A particle in a wavy disc with the harmonics 1, 3 and 6

A hard wall follows (1.25ρ cos t, ρ sin t), with ρ = 1 + 0.3 cos t + 0.05 cos 3t − 0.02 cos 6t. Bound the lowest eigenvalue λ of the continuum −∇² inside.

Bounds, including those on the sums u and v, are rounded outwards (lower ones down, upper ones up). Percentages come from the printed bounds.

The area is 1.3080625π, so Faber–Krahn gives λ ≥ 4.421. In polar coordinates, these two sums solve −∇²ψ = k²ψ exactly, for k = 2.12 and 2.16:

u = J₀(2.12r) + 0.65 J₁(2.12r) cos θ + 0.37 J₂(2.12r) cos 2θ + 0.5 J₃(2.12r) cos 3θ − 0.04 J₄(2.12r) cos 4θ + 1.2 J₅(2.12r) cos 5θ − 10 J₆(2.12r) cos 6θ + 20 J₇(2.12r) cos 7θ
v = J₀(2.16r) + 0.73 J₁(2.16r) cos θ + 0.31 J₂(2.16r) cos 2θ + 0.61 J₃(2.16r) cos 3θ − 0.26 J₄(2.16r) cos 4θ + 1.7 J₅(2.16r) cos 5θ − 11 J₆(2.16r) cos 6θ + 19 J₇(2.16r) cos 7θ

Along the part of the wall that symmetry doesn't repeat, with each term rounded to four decimals and left out if that gives zero:

t | r, θ | u on the wall | v on the wall
0° | 1.663, 0.0° | −0.3834 + 0.0826 + 0.1685 + 0.1949 − 0.0083 + 0.0992 − 0.2634 + 0.1408 = 0.0309 | −0.3909 + 0.0724 + 0.1383 + 0.2426 − 0.0568 + 0.1510 − 0.3184 + 0.1501 = −0.0117
15° | 1.636, 12.1° | −0.3757 + 0.0956 + 0.1560 + 0.1542 − 0.0053 + 0.0459 − 0.0727 + 0.0118 = 0.0098 | −0.3846 + 0.0877 + 0.1284 + 0.1923 − 0.0362 + 0.0700 − 0.0879 + 0.0126 = −0.0177
30° | 1.526, 24.8° | −0.3292 + 0.1458 + 0.1156 + 0.0470 + 0.0011 − 0.0394 + 0.1450 − 0.0819 = 0.0040 | −0.3435 + 0.1472 + 0.0961 + 0.0589 + 0.0072 − 0.0602 + 0.1758 − 0.0875 = −0.0060
45° | 1.332, 38.7° | −0.1947 + 0.2039 + 0.0389 − 0.0607 + 0.0040 − 0.0388 + 0.0507 + 0.0004 = 0.0037 | −0.2156 + 0.2186 + 0.0328 − 0.0767 + 0.0273 − 0.0596 + 0.0617 + 0.0004 = −0.0111
60° | 1.153, 54.2° | −0.0208 + 0.1940 − 0.0511 − 0.0985 + 0.0022 + 0.0003 − 0.0306 + 0.0127 = 0.0082 | −0.0441 + 0.2133 − 0.0434 − 0.1251 + 0.0152 + 0.0005 − 0.0374 + 0.0136 = −0.0074
75° | 1.062, 71.5° | 0.0823 + 0.1132 − 0.1196 − 0.0706 − 0.0006 + 0.0146 − 0.0085 − 0.0060 = 0.0048 | 0.0591 + 0.1254 − 0.1021 − 0.0899 − 0.0039 + 0.0225 − 0.0103 − 0.0064 = −0.0056
90° | 1.020, 90.0° | 0.1314 − 0.1434 − 0.0018 + 0.0187 = 0.0049 | 0.1086 − 0.1227 − 0.0125 + 0.0229 = −0.0037
105° | 0.976, 108.5° | 0.1847 − 0.1180 − 0.1086 + 0.0577 − 0.0004 − 0.0099 − 0.0052 + 0.0034 = 0.0037 | 0.1625 − 0.1316 − 0.0931 + 0.0737 − 0.0029 − 0.0152 − 0.0064 + 0.0036 = −0.0094
120° | 0.940, 125.8° | 0.2282 − 0.2196 − 0.0409 + 0.0609 + 0.0011 − 0.0001 − 0.0097 − 0.0032 = 0.0167 | 0.2066 − 0.2455 − 0.0351 + 0.0778 + 0.0075 − 0.0002 − 0.0118 − 0.0035 = −0.0042
135° | 0.932, 141.3° | 0.2381 − 0.2935 + 0.0282 + 0.0274 + 0.0012 + 0.0078 + 0.0069 = 0.0161 | 0.2165 − 0.3283 + 0.0242 + 0.0350 + 0.0082 + 0.0120 + 0.0085 = −0.0239
150° | 0.906, 155.2° | 0.2692 − 0.3426 + 0.0804 − 0.0157 + 0.0002 + 0.0039 + 0.0082 + 0.0027 = 0.0063 | 0.2482 − 0.3838 + 0.0690 − 0.0201 + 0.0013 + 0.0061 + 0.0100 + 0.0029 = −0.0664
165° | 0.833, 167.9° | 0.3593 − 0.3691 + 0.1006 − 0.0379 − 0.0006 − 0.0023 − 0.0018 − 0.0001 = 0.0481 | 0.3400 − 0.4151 + 0.0866 − 0.0486 − 0.0040 − 0.0036 − 0.0022 − 0.0002 = −0.0471
180° | 0.787, 180.0° | 0.4156 − 0.3743 + 0.1015 − 0.0406 − 0.0007 − 0.0036 − 0.0043 − 0.0010 = 0.0926 | 0.3974 − 0.4218 + 0.0874 − 0.0520 − 0.0049 − 0.0056 − 0.0052 − 0.0011 = −0.0058

A fine grid with a bound on the second derivative proves u ≥ 0.0019 and v ≤ −0.0033 on the whole wall. As v(0) = 1, a nodal domain of v lies inside, so λ ≤ 2.16² = 4.6656. If u were negative somewhere inside, that nodal domain would have the level 2.12², and so by Faber–Krahn an area of at least 1.286π. For r ≤ 0.2, |Jₘ(x)| ≤ (x/2)ᵐ/m! gives u ≥ J₀(0.424) − 0.147 > 0. The remaining area 1.2680625π is too small. So u is positive, and by Barta λ ≥ 2.12² = 4.4944. Linear programs for the coefficients, which must leave a margin for the gaps in the grid, give:

highest order | lower | upper | gap/upper | time
0 | 2.09 | none found | – | 0.2 s
1 | 3.31 | 5.79 | 43% | 0.3 s
2 | 4.03 | 5.45 | 26% | 0.5 s
4 | 4.39 | 4.76 | 7.8% | 0.6 s
7 | 4.52 | 4.64 | 2.6% | 0.8 s
11 | 4.556 | 4.601 | 0.98% | 1.3 s
17 | 4.558 | 4.599 | 0.89% | 1.8 s

The best lower bound, 4.558, beats Faber–Krahn by 3.1%.